A few dressed operators in place of all of T1 and T2: 7 electrons in 6 orbitals of GeS⁻ at 1.89 Å

GeS⁻, with its nuclei 1.89 Å apart along z. We keep 7 electrons in 6 localized ROHF/def2-SVP orbitals of the doublet, and freeze the other 42. Filled in the mean field: 1 = s(Ge), 2 = σ(Ge–S), 3 = πy(Ge–S). Half filled: 4 = πx*(Ge–S). Empty: 5 = πy*(Ge–S), 6 = σ*(Ge–S).

H = Σ h_pq E_pq + ½ Σ (pq|rs)(E_pq E_rs − δ_qr E_ps), where E_pq = a_p†a_q + b_p†b_q, and a and b annihilate up and down electrons. Our bounds are for this finite model, defined by these rounded integrals, with h_pq = h_qp, (pq|rs) = (qp|rs) = (rs|pq) and all others zero. All energies are in millihartree.
h11 = −1919, h22 = −2781, h33 = −2028, h44 = −1632, h55 = −1733, h66 = −1670, h12 = −143, h16 = −180, h26 = 72, h35 = 23
(11|11) = 412, (11|22) = 276, (11|33) = 227, (11|44) = 313, (11|55) = 324, (11|66) = 301, (22|22) = 600, (22|33) = 417, (22|44) = 293, (22|55) = 329, (22|66) = 427, (33|33) = 398, (33|44) = 251, (33|55) = 297, (33|66) = 334, (44|44) = 299, (44|55) = 281, (44|66) = 284, (55|55) = 331, (55|66) = 310, (66|66) = 363
(12|12) = 7, (13|13) = 9, (14|14) = 60, (15|15) = 61, (16|16) = 39, (23|23) = 56, (24|24) = 6, (25|25) = 10, (26|26) = 74, (34|34) = 6, (35|35) = 62, (36|36) = 17, (45|45) = 15, (46|46) = 16, (56|56) = 22
(11|12) = 3, (11|16) = −26, (11|26) = 45, (11|35) = 55, (22|12) = 11, (22|16) = 66, (22|26) = −62, (22|35) = −34, (33|12) = 5, (33|16) = 45, (33|26) = −56, (33|35) = −61, (44|12) = 8, (44|16) = 10, (44|26) = 16, (44|35) = 18, (55|12) = 11, (55|16) = 19, (55|26) = 11, (55|35) = 20, (66|12) = 8, (66|16) = 31, (66|26) = −22, (66|35) = −10
(12|16) = 12, (12|26) = 13, (12|35) = 9, (13|15) = 23, (13|23) = 6, (13|25) = 6, (13|36) = 7, (13|56) = 7, (14|24) = 6, (14|46) = 11, (15|23) = 21, (15|25) = 8, (15|36) = 9, (15|56) = 17, (16|26) = −8, (16|35) = −8, (23|25) = −3, (23|36) = −9, (23|56) = 27, (24|46) = 5, (25|36) = 12, (25|56) = 5, (26|35) = 50, (34|45) = 4, (36|56) = 2

Can we bound the energy E of the lowest doublet to within 0.4 with a few well-chosen sums of cubic operators? The variational 2-RDM (two-electron reduced density matrix) lower bound, or bootstrap, is a semidefinite program. Its unknowns are the one- and two-body moments (expectation values), and it minimizes ⟨H⟩ under conditions that the true state meets. The moments that it finds, the minimizer, need not be those of any state. They can be taken real, and averaged over spin rotations and the changes of orbitals' signs that leave H unchanged. For an open shell, averaging over rotations makes the program smaller but the bound weaker. We start with the sum rules ⟨N⟩ = 7, ⟨E_pq N⟩ = 7⟨E_pq⟩ and ⟨S²⟩ = ¾, and with ⟨O†O⟩ ≥ 0 for every O that removes two electrons (the P condition), adds two (Q) or moves one (G). The three-index conditions T1 and T2 are large, so we impose them only on a few chosen operators, such as eigenvectors of their matrices at the current minimizer. Each can give a separate inequality, or a row of a small matrix, which covers their combinations too. At each step we try further conditions, shortlist them by their results, and from that list keep the cheapest that meets the target, or else the cheapest that gains at least nine tenths as much as the best.

For orbital 1, say, α1 = a1†a1, β1 = b1†b1, α1′ = 1 − α1, n1 = E11, m1 = 2 − n1, q1 = n1 − 1, S1 is its spin, and z1, s1 and d1 project on zero, single and double occupation. A configuration lists the number of electrons in each orbital. The upper bound comes from a trial state, here the lowest doublet eigenvector, at −8524.770. Its main configurations, with their weights rounded down, are 222100 96.7%, 220120 1.0%, 022120 0.74%, 211111 0.52%, 221110 0.35%, 202102 0.15%. Numbers are computed in floating point unless they are called proved. Proved bounds are rounded outwards. Unproved energies and gains can be off by 1 in their last digit, as we round them so that they add up. Working uses the printed numbers, an expectation value given without working uses the unrounded moments, and a 0 may be a small number rounded.

Step 1. P, Q and G give −8528.712, which leaves a gap of 3.942. We show a few of the moments, rounded, in units of 10⁻⁴. We mostly pick ones that differ a lot from the trial state's, or that a test below depends on.
moment | meaning | trial state | minimizer
n5 | electrons in πy*(Ge–S) | 478 | 683
q4 | excess electrons in πx*(Ge–S) | 0 | −78
m1q4 | holes in s(Ge) times excess electrons in πx*(Ge–S) | 0 | 98
S3·S4 | spin correlation of πy(Ge–S) and πx*(Ge–S) | −21 | −129
S4·S5 | spin correlation of πx*(Ge–S) and πy*(Ge–S) | 11 | 149
E61 | an electron from s(Ge) to σ*(Ge–S) | 169 | 143
E52E63 | electrons from σ(Ge–S) to πy*(Ge–S) and from πy(Ge–S) to σ*(Ge–S) | 313 | 12
Against the trial state, the minimizer changes the terms of H that move no electrons by +4.99. Among the others, it saves most on moving an electron from s(Ge) to σ*(Ge–S) (−1.66), then two electrons from σ(Ge–S) and πy(Ge–S) to πy*(Ge–S) and σ*(Ge–S) (−1.63), then a pair from σ(Ge–S) to σ*(Ge–S) (−1.55).

Erdahl's T1 condition is ⟨O†O + OO†⟩ ≥ 0 for any sum O of products of three annihilators. The three-body terms cancel. T2 is like T1, but for products of a creator followed by two annihilators.
We count one eigenvector for each spin multiplet, and mark the quartets with a star. T1's lowest eigenvalues are −87, −86, −51, −47, −36, −35, −34, −32, −30, −25. T2's lowest eigenvalues are −120, −74, −73, −61, −59, −58, −58, −51, −48, −48. The lowest eigenvector of T2 begins 0.79 a5†b5a4 − 0.40 a5†a5b4 + 0.39 b5†b5b4 + 0.11 a6†b6a4 − 0.11 a1†a4b1. These terms carry 96% of its weight, and on their own give ⟨O†O + OO†⟩ = −75.

To find the numbered tests, we scan thousands of simple three-index inequalities at the minimizer, and pick a few that it breaks, favouring short ones with a large estimated gain.

(1) This tests a diagonal element of T1 on s(Ge) and πx*(Ge–S), with u = a1a4b4, writing (u,v) for ⟨u†v + vu†⟩.
(u,u) = ⟨α1α4β4 + α1′α4′β4′⟩ = ⟨½ + ½ q4 − ½ s4 − ½ m1q4⟩ = 5000 + ½(−78) − ½(9909) − ½(98) = −42.5, which is impossible. The trial state gives 0.

T2′ extends T2 by letting each of its two squares add its own single annihilators, on any of the same orbitals, to O. Three sets in braces give the orbitals for each of O's three factors. Eigenvectors halfway to the trial state are taken at the mean of its moments and the minimizer's.
A condition's cost is its number of Lagrange multipliers: one for an equation or inequality, and r(r + 1)/2 for each spin block with r rows, which makes 2034 for P, Q and G. Its gain is the rise in the bound when we add it and solve again.
To search for good orbitals for a type of condition, we estimate the gains of many choices, solve with up to three of the most promising, and list the best. Other candidates may just take the orbitals of a numbered test. In all we solve with 12 conditions, and list 11.
condition | cost | gain
lowest T2 eigenvector | 1 | 0.187
T1 on {1}{4}{4} | 1 | 0.102
8 lowest T1 eigenvectors as separate inequalities | 8 | 0.818
8 lowest T2 eigenvectors as separate inequalities | 8 | 1.192
16 lowest T1 eigenvectors as separate inequalities | 16 | 0.866
8 lowest T1 eigenvectors halfway to the trial state as one matrix | 29 | 1.225
8 lowest T1 eigenvectors as one matrix | 36 | 1.086
8 lowest T2 eigenvectors as one matrix | 36 | 1.240
8 lowest T2 eigenvectors halfway to the trial state as one matrix | 36 | 1.418
T2′ on the commutators [H, a_p] | 171 | 0.230
T1 on {1}{2,4,6}{3,4,5} | 189 | 0.432
We keep the 8 lowest T2 eigenvectors halfway to the trial state as one matrix, and the gap falls to 2.524.

Step 2.
moment | meaning | trial state | minimizer
q4 | excess electrons in πx*(Ge–S) | 0 | −245
s4 | πx*(Ge–S) singly occupied | 10000 | 9684
m1n6 | holes in s(Ge) times electrons in σ*(Ge–S) | 66 | 117
m2n6 | holes in σ(Ge–S) times electrons in σ*(Ge–S) | 126 | 177
E62² | a pair from σ(Ge–S) to σ*(Ge–S) | −799 | −976

T1's lowest eigenvalues are −62, −55, −24, −21, −17, −16, −15, −14, −9.6, −9.6. T2's lowest eigenvalues are −51, −46, −36*, −30, −30, −28*, −28, −27, −26, −26*. The lowest eigenvector of T1 begins 0.76 b5a4b3 − 0.62 a5b4b3 − 0.14 b5b4a3 − 0.11 b6b4a1 + 0.09 b6a4b1. These terms carry over 99% of its weight, and on their own give ⟨O†O + OO†⟩ = −53.

(2) This tests the amplitude for moving an electron from s(Ge) to σ(Ge–S) with the T1 operators u = a2b2a6, v = a1a2b6 and w = a1b1a6.
(u,u) = ⟨α2β2α6 + α2′β2′α6′⟩ = ⟨½ n6 + z2 − ½ m2n6⟩ = ½(141) + 25 − ½(177) = 7
(v,v) = ⟨α1α2β6 + α1′α2′β6′⟩ = ⟨½ n6 + ¼ m1m2 − ¼ m1n6 − ¼ m2n6 + ⅓ S1·S2 − ⅓ S1·S6 − ⅓ S2·S6⟩ = ½(141) + ¼(33) − ¼(117) − ¼(177) + ⅓(−5) − ⅓(−4) − ⅓(−30) ≈ 14.9
(w,w) = ⟨α1β1α6 + α1′β1′α6′⟩ = ⟨½ n6 + z1 − ½ m1n6⟩ = ½(141) + 114 − ½(117) = 126
(u,v) = ⟨a6†b2†b6a1⟩ = ⟨⅙ E21n6 + ⅓ E61E26⟩ = ⅙(38) + ⅓(−69) ≈ −16.7
(u,w) = ⟨a2†b2†b1a1⟩ = ⟨½ E21²⟩ = ½(40) = 20
(v,w) = ⟨−a2†b6†b1a6⟩ = ⟨−⅙ E21n6 − ⅓ E61E26⟩ = −⅙(38) − ⅓(−69) ≈ 16.7
For O = 4u + 3v − w, (O,O) = 16(7) + 9(14.9) + 126 + 24(−16.7) − 8(20) − 6(16.7) ≈ −289, which is impossible. The trial state gives 280. Mixing in 289/569 ≈ 51% of the trial state would repair it, so alone it can close at most that much of the gap.

We solve with 11 conditions, and list 10.
condition | cost | gain
(2) alone | 1 | 0.060
8 lowest T1 eigenvectors as separate inequalities | 8 | 0.139
8 lowest T2 eigenvectors as separate inequalities | 8 | 0.655
16 lowest T1 eigenvectors as separate inequalities | 16 | 0.159
8 lowest T2 eigenvectors as one matrix | 24 | 0.743
8 lowest T2 eigenvectors halfway to the trial state as one matrix | 24 | 1.023
8 lowest T1 eigenvectors as one matrix | 36 | 0.327
8 lowest T1 eigenvectors halfway to the trial state as one matrix | 36 | 0.454
8 lowest T2 eigenvectors in one matrix with those kept | 108 | 0.924
T2 on {1,6}†{1,6}{2,6} | 126 | 0.229
We keep the 8 lowest T2 eigenvectors halfway to the trial state as one matrix, and the gap falls to 1.501.

Step 3.
moment | meaning | trial state | minimizer
d6 | σ*(Ge–S) doubly occupied | 30 | 41
q4 | excess electrons in πx*(Ge–S) | 0 | −182
s4 | πx*(Ge–S) singly occupied | 10000 | 9758
S1·S6 | spin correlation of s(Ge) and σ*(Ge–S) | −8 | −20
E62² | a pair from σ(Ge–S) to σ*(Ge–S) | −799 | −910

T1's lowest eigenvalues are −37, −27, −17, −13, −11, −11, −11, −8.7, −6.8*, −6.4. T2's lowest eigenvalues are −25, −24, −22, −21, −20, −20, −18, −17, −17*, −17. The lowest eigenvector of T1 begins 0.72 b5a4b3 − 0.66 a5b4b3 − 0.13 b6b4a1 + 0.09 b6a4b2 − 0.09 a6b4b2. These terms carry 99% of its weight, and on their own give ⟨O†O + OO†⟩ = −28.

(3) This tests the amplitude for moving an electron from s(Ge) to σ(Ge–S) with the T2 operators u = b6†a2a6 and v = b6†a1a6.
(u,u) = ⟨α2α6β6′ + α2′α6′β6⟩ = ⟨½ n6 − d6 + ⅔ S2·S6⟩ = ½(145) − 41 + ⅔(−36) = 7.5
(v,v) = ⟨α1α6β6′ + α1′α6′β6⟩ = ⟨½ n6 − d6 + ⅔ S1·S6⟩ = ½(145) − 41 + ⅔(−20) ≈ 18.2
(u,v) = ⟨a2†a1α6 − a2†a1β6⟩ = ⟨−⅙ E21n6 − ⅓ E61E26⟩ = −⅙(48) − ⅓(−72) = 16
For O = 3u − 2v, (O,O) = 9(7.5) + 4(18.2) − 12(16) ≈ −52, which is impossible. The trial state gives 95.

We solve with 11 conditions, and list 10.
condition | cost | gain
lowest T1 eigenvector | 1 | 0.027
lowest T2 eigenvector | 1 | 0.135
(3) with any coefficients | 3 | 0.032
8 lowest T1 eigenvectors as separate inequalities | 8 | 0.104
8 lowest T2 eigenvectors as separate inequalities | 8 | 0.272
8 lowest T1 eigenvectors as one matrix | 36 | 0.127
8 lowest T2 eigenvectors as one matrix | 36 | 0.316
16 lowest T1 eigenvectors as one matrix | 108 | 0.238
T2 on {1,6}†{1,2}{2,6} | 126 | 0.069
8 lowest T2 eigenvectors in one matrix with those kept | 256 | 0.541
We keep the 8 lowest T2 eigenvectors in one matrix with those kept, and the gap falls to 0.960.

Step 4.
moment | meaning | trial state | minimizer
q4 | excess electrons in πx*(Ge–S) | 0 | −20
s4 | πx*(Ge–S) singly occupied | 10000 | 9968
z2 | σ(Ge–S) empty | 17 | 20
S1·S2 | spin correlation of s(Ge) and σ(Ge–S) | −2 | −7
E62² | a pair from σ(Ge–S) to σ*(Ge–S) | −799 | −856
Against the trial state, the minimizer changes the terms of H that move no electrons by +0.63. Among the others, it saves most on moving a pair from σ(Ge–S) to σ*(Ge–S) (−0.42), then an electron from πy(Ge–S) to πy*(Ge–S) (−0.41), then two electrons from σ(Ge–S) and πy(Ge–S) to πy*(Ge–S) and σ*(Ge–S) (−0.40).

T1's lowest eigenvalues are −5.5, −5.0, −4.8, −3.3, −2.9, −1.4, −1.3*, −0.8*. T2's lowest eigenvalues are −35, −19, −17, −10, −9.4, −8.4*, −8.4*, −8.3, −7.8, −7.6*. The lowest eigenvector of T2 begins 0.70 a3†a4b3 − 0.35 a3†b4a3 + 0.35 b3†b4b3 − 0.33 a5†b5a4 + 0.18 a2†a4b2. These terms carry 88% of its weight, and on their own give ⟨O†O + OO†⟩ = 42, so the small terms are what makes it negative.

(4) This tests the spins and occupations of σ(Ge–S), πy(Ge–S) and σ*(Ge–S) with the T2 operators u = b2†a2a3, v = b6†a3a6 and w = b1†a1a3.
(u,u) = ⟨α2β2′α3 + α2′β2α3′⟩ = ⟨½ m2 − z2 + ⅔ S2·S3⟩ = ½(97) − 20 + ⅔(−18) = 16.5
(v,v) = ⟨α3α6β6′ + α3′α6′β6⟩ = ⟨½ n6 − d6 + ⅔ S3·S6⟩ = ½(137) − 34 + ⅔(0) = 34.5
(w,w) = ⟨α1β1′α3 + α1′β1α3′⟩ = ⟨½ m1 − z1 + ⅔ S1·S3⟩ = ½(197) − 79 + ⅔(7) ≈ 24.2
(u,v) = ⟨a2†b6†b2a6⟩ = ⟨−⅔ S2·S6⟩ = −⅔(−38) ≈ 25.3
(u,w) = ⟨−a1†b2†b1a2⟩ = ⟨⅔ S1·S2⟩ = ⅔(−7) ≈ −4.7
(v,w) = ⟨a1†b6†b1a6⟩ = ⟨−⅔ S1·S6⟩ = −⅔(−9) = 6
For O = 3u − 2v + w, (O,O) = 9(16.5) + 4(34.5) + 24.2 − 12(25.3) + 6(−4.7) − 4(6) ≈ −45, which is impossible. The trial state gives 24.6.

condition | cost | gain
lowest T1 eigenvector | 1 | 0.007
(4) with any coefficients | 6 | 0.051
8 lowest T1 eigenvectors as separate inequalities | 8 | 0.030
8 lowest T2 eigenvectors as separate inequalities | 8 | 0.133
8 lowest T1 eigenvectors as one matrix | 24 | 0.045
8 lowest T2 eigenvectors as one matrix | 24 | 0.137
8 lowest T2 eigenvectors halfway to the trial state as one matrix | 24 | 0.163
T2 on {1,2,6}†{3}{2,6} | 99 | 0.020
8 lowest T2 eigenvectors in one matrix with those kept | 416 | 0.230
We keep the 8 lowest T2 eigenvectors in one matrix with those kept, and the gap falls to 0.730.

Step 5.
moment | meaning | trial state | minimizer
q4 | excess electrons in πx*(Ge–S) | 0 | −44
s4 | πx*(Ge–S) singly occupied | 10000 | 9956
m1q4 | holes in s(Ge) times excess electrons in πx*(Ge–S) | 0 | 11
E61 | an electron from s(Ge) to σ*(Ge–S) | 169 | 223
E62E53 | electrons from σ(Ge–S) to σ*(Ge–S) and from πy(Ge–S) to πy*(Ge–S) | −1360 | −1423

T1's lowest eigenvalues are −8.7, −6.3, −2.5, −2.0, −1.4*, −1.2, −0.8. T2's lowest eigenvalues are −17, −11, −6.8*, −6.0, −5.7, −5.6*, −5.3, −4.9, −4.5, −4.5. The lowest eigenvector of T2 begins 0.64 a2†a4b2 − 0.44 a6†b6a4 − 0.32 a2†b4a2 + 0.32 b2†b4b2 + 0.22 a6†a6b4. These terms carry 86% of its weight, and on their own give ⟨O†O + OO†⟩ = −6.

(5) This tests the amplitude for moving an electron from s(Ge) to σ(Ge–S) with the T1 operators u = a1a4b4 and v = a2a4b4.
(u,u) = ⟨α1α4β4 + α1′α4′β4′⟩ = ⟨½ + ½ q4 − ½ s4 − ½ m1q4⟩ = 5000 + ½(−44) − ½(9956) − ½(11) = −5.5, which is already impossible
(v,v) = ⟨α2α4β4 + α2′α4′β4′⟩ = ⟨½ + ½ q4 − ½ s4 − ½ m2q4⟩ = 5000 + ½(−44) − ½(9956) − ½(−5) = 2.5
(u,v) = ⟨−a2†a1 + a2†a1α4 + a2†a1β4⟩ = ⟨½ E21q4⟩ = ½(4) = 2
For O = 3u − v, (O,O) = 9(−5.5) + 2.5 − 6(2) = −59, which is impossible. The trial state gives 0.

We solve with 10 conditions, and list 9.
condition | cost | gain
lowest T1 eigenvector | 1 | 0.004
lowest T2 eigenvector | 1 | 0.008
(5) with any coefficients | 3 | 0.008
7 lowest T1 eigenvectors as separate inequalities | 7 | 0.033
8 lowest T2 eigenvectors as separate inequalities | 8 | 0.081
7 lowest T1 eigenvectors as one matrix | 22 | 0.033
8 lowest T2 eigenvectors as one matrix | 24 | 0.087
T1 on {1,2}{2,4}{4,6} | 88 | 0.014
8 lowest T2 eigenvectors in one matrix with those kept | 616 | 0.159
We keep the 8 lowest T2 eigenvectors in one matrix with those kept, and the gap falls to 0.571.

Step 6.
moment | meaning | trial state | minimizer
q4 | excess electrons in πx*(Ge–S) | 0 | −11
m3q4 | holes in πy(Ge–S) times excess electrons in πx*(Ge–S) | 0 | 5
S3·S4 | spin correlation of πy(Ge–S) and πx*(Ge–S) | −21 | −34
S4·S5 | spin correlation of πx*(Ge–S) and πy*(Ge–S) | 11 | 23
E52E63 | electrons from σ(Ge–S) to πy*(Ge–S) and from πy(Ge–S) to σ*(Ge–S) | 313 | 280

T1's lowest eigenvalues are −2.8, −2.7, −2.2, −1.2, −1.1, −0.9, −0.6, −0.4, −0.2. T2's lowest eigenvalues are −4.2, −4.0, −3.7, −3.5, −3.5, −3.0, −3.0, −2.8, −2.4, −2.3. The lowest eigenvector of T2 begins 0.35 a1†a6b2 + 0.34 a2†b6a2 + 0.33 a1†a6b1 + 0.30 a6†b6a6 − 0.27 a1†b6a1. These terms carry 51% of its weight, and on their own give ⟨O†O + OO†⟩ = 65.

(6) This tests the amplitude for moving an electron from πy(Ge–S) to πy*(Ge–S) with the T1 operators u = a3a4b4 and v = a4b4a5.
(u,u) = ⟨α3α4β4 + α3′α4′β4′⟩ = ⟨½ + ½ q4 − ½ s4 − ½ m3q4⟩ = 5000 + ½(−11) − ½(9987) − ½(5) = −1.5, which is already impossible
(v,v) = ⟨α4β4α5 + α4′β4′α5′⟩ = ⟨½ − ½ q4 − ½ s4 + ½ q4n5⟩ = 5000 − ½(−11) − ½(9987) + ½(−8) = 8
(u,v) = ⟨−a5†a3 + a5†a3α4 + a5†a3β4⟩ = ⟨½ E53q4⟩ = ½(−5) = −2.5
For O = 5u + v, (O,O) = 25(−1.5) + 8 + 10(−2.5) = −54.5, which is impossible. The trial state gives 0.

condition | cost | gain
T1 on {4}{4}{3,5} | 3 | 0.001
8 lowest T1 eigenvectors as separate inequalities | 8 | 0.016
8 lowest T2 eigenvectors as separate inequalities | 8 | 0.018
9 lowest T1 eigenvectors as separate inequalities | 9 | 0.016
6 lowest T1 eigenvectors halfway to the trial state as one matrix | 21 | 0.025
8 lowest T2 eigenvectors halfway to the trial state as one matrix | 29 | 0.044
8 lowest T1 eigenvectors as one matrix | 36 | 0.020
8 lowest T2 eigenvectors as one matrix | 36 | 0.025
8 lowest T2 eigenvectors in one matrix with those kept | 924 | 0.072
We keep the 8 lowest T2 eigenvectors in one matrix with those kept, and the gap falls to 0.499.

We stop here, at our limit of six steps.

These six additions cost 2272, and fall short of the target. Leaving out each addition in turn would lose 0.000, 0.000, 0.000, 0.000, 0.000 and 0.072. For comparison, P, Q and G would leave 2.015 with all of T1 at a cost of 2695, or 0.099 with all of T2′ at a cost of 30201.

For the member of the multiplet with Sz = S, which S₊ annihilates, instead of the average over rotations, P, Q and G alone would cost 5772 and leave an energy gap of 1.917.

For the conditions that we kept, the Lagrange multipliers write H as a constant plus terms with nonnegative expectation values (a sum-of-squares certificate, too long to print). Rounding them and the trial state, checking in exact arithmetic and rounding the result outwards proves −8525.269 ≤ E ≤ −8524.769.
Evaluating the certificate in the trial state shows where the remaining gap is, rounded so as to add up: 0.001 in P, 0.059 in Q, 0.117 in G, 0.006 in step 4's addition, 0.033 in step 5's addition and 0.283 in step 6's addition. The other conditions have under 0.001 each.